How much frustration a ferromagnet on an eight-coordinated cubic net survives, J = (−1, J₂)

Spins 1/2 sit on an infinite eight-coordinated cubic net. Its 3D cell has six sites (A1 to A6), and A4(0,−1,0) is A4 shifted by (0,−1,0) cells. Each cell's 24 bonds form two symmetry classes:
class 1, J₁ = −1: A1–A2, A1–A3, A1–A4(0,−1,0), A1–A5(−1,−1,0), A2–A3, A2–A4(0,−1,−1), A2–A6(0,−1,−1), A3–A5(0,−1,0), A3–A6(1,0,0), A4–A5(−1,0,0), A4–A6, A5–A6(1,1,0) (making a connected net)
class 2, J₂ > 0: A1–A2(−1,−1,0), A1–A3(−1,0,−1), A1–A4(−1,−1,−1), A1–A5, A2–A3(0,−1,−1), A2–A4, A2–A6(1,0,−1), A3–A5(0,0,1), A3–A6(0,0,−1), A4–A5(−1,−1,−1), A4–A6(−1,0,−1), A5–A6 (making a connected net)
H = Σ J Sᵢ·Sⱼ counts each bond once, with ħ = 1. Bound J₂*, the largest J₂ at which the fully polarized state is a ground state.

Bounds are rounded outwards (lower ones down, upper ones up). Gaps and percentages come from the printed bounds.

Let p₁, p₂ average the singlet projector Π = 1/4 − S·S by class. A cell's energy exceeds the polarized state's by 12p₁ − 12J₂p₂. Three spins obey aΠ₁₂ + bΠ₂₃ ≥ Π₁₃/(1/a + 1/b) for a, b > 0, like conductances in series. The path A1–A4(0,−1,0)–A6(0,−1,0)–A3(−1,−1,0)–A2(−1,−1,0) spans a class-2 bond. Sharing each ferromagnetic coupling among that path's symmetry copies gives 1/4 to each of its four class-1 bonds. So J₂* ≥ 1/(4 × 4) = 1/16.

To test magnons of long wavelength, tilt the spins by small angles proportional to u = 0, −4, −1, 2, 0, 1 on A1, A2, A3, A4, A5, A6, growing by 0, −1 and 10 per cell along the axes. A bond's Π is then proportional to (Δu)², and by class Σ(Δu)² is 3 × 1² + 3 × 2² + 3 × 3² + 2 × 4² = 74 and 1² + 3² + 5² + 2 × 6² + 7² + 8² + 4 × 11² = 704. So J₂* ≤ 74/704 = 37/352 < 0.106.

This optimized state lies below the polarized one for J₂ over its entry, by interval arithmetic.
state | J₂* ≤
one magnon, with Bloch phases (0°, 1°, 1°) per cell | 0.104
A search for compact bound states of two, three or four magnons found none that beats one magnon.

Spread the coefficients of 12p₁ − 12J₂p₂ over a cluster to make an operator W, perhaps with added terms whose weights cancel over equivalent places. If W ≥ 0, then summing its symmetry copies shows that no state lies below the polarized one, so J₂* ≥ J₂. Here are four of 6 clusters tried with tuned weights, each the best trade-off of bound and simplicity in its size range:
I, a square with two of its 22 neighbours and one further site: A1, A2, A1(1,1,0), A5, A3, A4(1,0,0), A6(1,0,0)
II, a square with six of its 22 neighbours and one further site: A1, A2, A1(1,1,0), A5, A3, A4(1,0,0), A6(1,0,0), A3(0,1,0), A4(0,−1,−1), A6(1,1,0), A6(0,−1,−1)
III, a square with eight of its 22 neighbours and one further site: A1, A2, A1(1,1,0), A5, A3, A4(1,0,0), A6(1,0,0), A4, A3(0,0,−1), A6, A6(1,0,−1), A2(1,1,0), A5(−1,−1,0)
IV, A1 with six of its eight neighbours and seven further sites: A1, A3(−1,0,−1), A4(−1,−1,−1), A1(−1,0,−1), A2, A5(−1,−1,0), A3, A4(0,−1,0), A6(0,0,−1), A6(−1,−1,−1), A2(−1,0,0), A5(−1,−1,−1), A3(−1,0,0), A4(0,−1,−1)
The table has the best J₂ at which a search by Newton's method certified each, to 0.001, with the number of free weights in brackets.
cluster | sites | equal weights | tuned weights | added pair terms | added four-site terms | gap relative to 0.104 | seconds
I | 7 | 0.041 | 0.066 (3) | none free | none free | 37% | 0.2
II | 11 | 0.023 | 0.066 (6) | 0.070 (10) | 0.070 (19) | 33% | 5
III | 13 | 0.032 | 0.066 (8) | 0.077 (18) | not run | 26% | 10
IV | 14 | 0.054 | 0.076 (10) | 0.086 (28) | not run | 17% | 19

At J₂ = 0.076, number the sites of IV from 1 to 14 and share out these weights evenly:
Π, class 1, total 12: 1.81 over 1–5, 1–6; −0.07 over 1–7, 1–8; 2.67 over 2–4, 3–4; 1.44 over 2–9, 3–10; 2.02 over 2–12, 3–11; 0.13 over 5–7, 6–8; 1.84 over 5–14, 6–13; 0.31 over 9–12, 10–11; 1.85 over 11–13, 12–14
Π, class 2, total −0.912: −0.432 over 1–2, 1–3; −0.03 over 7–9, 8–10; −0.45 over 9–11, 10–12
Interval Cholesky factorization proves W ≥ 0.00047 outside the polarized multiplet, where it vanishes, so J₂* ≥ 0.076.

The best lower bound is the table's entry for IV with added pair terms, whose certificate isn't printed. So 0.086 ≤ J₂* ≤ 0.104. Cluster IV closes 57% of the distance from 0.0625 to 0.104. No state tried beats the single magnon's 0.104, but the bounds leave room for one.